First stop band for sound in a laminate of four layers

Longitudinal waves cross an infinite laminate of period 1, obeying −(p u′)′ = λ w u with λ = (2πν)². Its layers have thicknesses d = 0.3, 0.1, 0.5 and 0.1, moduli p = 1, 50, 2 and 20, and densities w = 8, 3, 5 and 1. Bound the frequencies ν₁ and ν₂ at the edges of the first gap.

Bounds are rounded outwards (lower ones down, upper ones up). Percentages come from the printed numbers, and those after “at least” are rounded down.

The edges are the two lowest antiperiodic eigenvalues λⱼ = 1/xⱼ, and by Hadamard's theorem the period's transfer matrix has (2 + tr T)/4 = Π(1 − λxⱼ). A layer with r = d/p, m = wd and φ² = λrm multiplies (u, pu′) by [[cos φ, r sin φ/φ], [−λm sin φ/φ, cos φ]]. The running product T is a power series with exact rational coefficients, shown here cut short and rounded:

through layer | r | m | T₁₁ | T₁₂ | T₂₁ | T₂₂
1 | 0.3 | 2.4 | 1 − 0.36λ + 0.0216λ² | 0.3 − 0.036λ | −2.4λ + 0.288λ² | 1 − 0.36λ + 0.0216λ²
2 | 0.002 | 0.3 | 1 − 0.3651λ + 0.022284λ² | 0.302 − 0.0368102λ | −2.7λ + 0.39675λ² | 1 − 0.4503λ + 0.032517λ²
3 | 0.25 | 2.5 | 1 − 1.3526λ + 0.32215λ² | 0.552 − 0.26980λ | −5.2λ + 2.4137λ² | 1 − 1.5178λ + 0.36018λ²
4 | 0.005 | 0.1 | 1 − 1.3789λ + 0.33456λ² | 0.557 − 0.27753λ | −5.3λ + 2.5502λ² | 1 − 1.5733λ + 0.38755λ²

The full, unrounded product has
(2 + tr T)/4 ≈ 1 − 0.738025 λ + 0.180528 λ² − 0.0176142 λ³ + 0.000918535 λ⁴ − 2.97412×10⁻⁵ λ⁵ + …

The xⱼ are the Green's operator's eigenvalues, all positive, and Newton's identities give its traces sₙ = Σ xⱼⁿ:
s₁ = Σr Σm/4 = 0.557×5.3/4 = 0.738025
s₂ ≈ 0.738025 s₁ − 0.180528 × 2 ≈ 0.183625
s₃ ≈ 0.738025 s₂ − 0.180528 s₁ + 0.0176142 × 3 ≈ 0.0551283
s₄ ≈ 0.738025 s₃ − 0.180528 s₂ + 0.0176142 s₁ − 0.000918535 × 4 ≈ 0.0168622
s₅ ≈ 0.738025 s₄ − 0.180528 s₃ + 0.0176142 s₂ − 0.000918535 s₁ + 2.97412×10⁻⁵ × 5 ≈ 0.00519774

Since x₁ ≤ s₁, ν₁ ≥ 0.185 (Lyapunov, Krein). The ratio sₙ/sₙ₋₁ bounds x₁ from below, being a weighted mean of the xⱼ. Likewise the roots of (s₃ − xs₂)(s₅ − xs₄) = (s₄ − xs₃)² are Ritz values, and bound x₁ and x₂ from below. From these s₂ to s₅, x² − 0.43451x + 0.038620 ≈ 0, so x₁ ≥ 0.30988 and x₂ ≥ 0.124. Each leaves less of s₅ for the other: x₁⁵ + x₂⁵ ≤ s₅, with x₂ ≤ x₁, gives x₁ ≤ 0.34888 and x₂ ≤ 0.298. The exact traces confirm all four. Without rounding, in terms of ν = 1/(2π√x), and ending at other traces, against a true gap of about 0.025133 (uncertified, from the roots of 2 + tr T):

last trace | ν₁ | ν₂ | share of the gap proved
1 | ≥ 0.185 | ≥ 0.261 | none
2 | [0.243, 0.320] | ≥ 0.289 | none
3 | [0.257, 0.291] | ≥ 0.289 | none
4 | [0.265, 0.288] | [0.290, 0.973] | 7.96%
5 | [0.269, 0.286] | [0.291, 0.451] | 19.9%
6 | [0.2751, 0.2824] | [0.295, 0.323] | 50.1%
7 | [0.2784, 0.2796] | [0.3021, 0.3061] | 89.5%
8 | [0.27889, 0.27902] | [0.30382, 0.30432] | 98.7%
9 | [0.278945, 0.278958] | [0.304051, 0.304113] | 99.8%

Nine traces take 17 ms and forbid 0.278958 < ν < 0.304051, a band 8.6% as wide as its central frequency. By their upper bounds, the two edges supply at least 44% and 37% of s₁, and 62% and 37% of s₃. The travel time is Σ√(rm) ≈ 0.8485 + 0.02449 + 0.7906 + 0.02236, so Bragg's condition gives ν ≈ 0.297, inside the gap.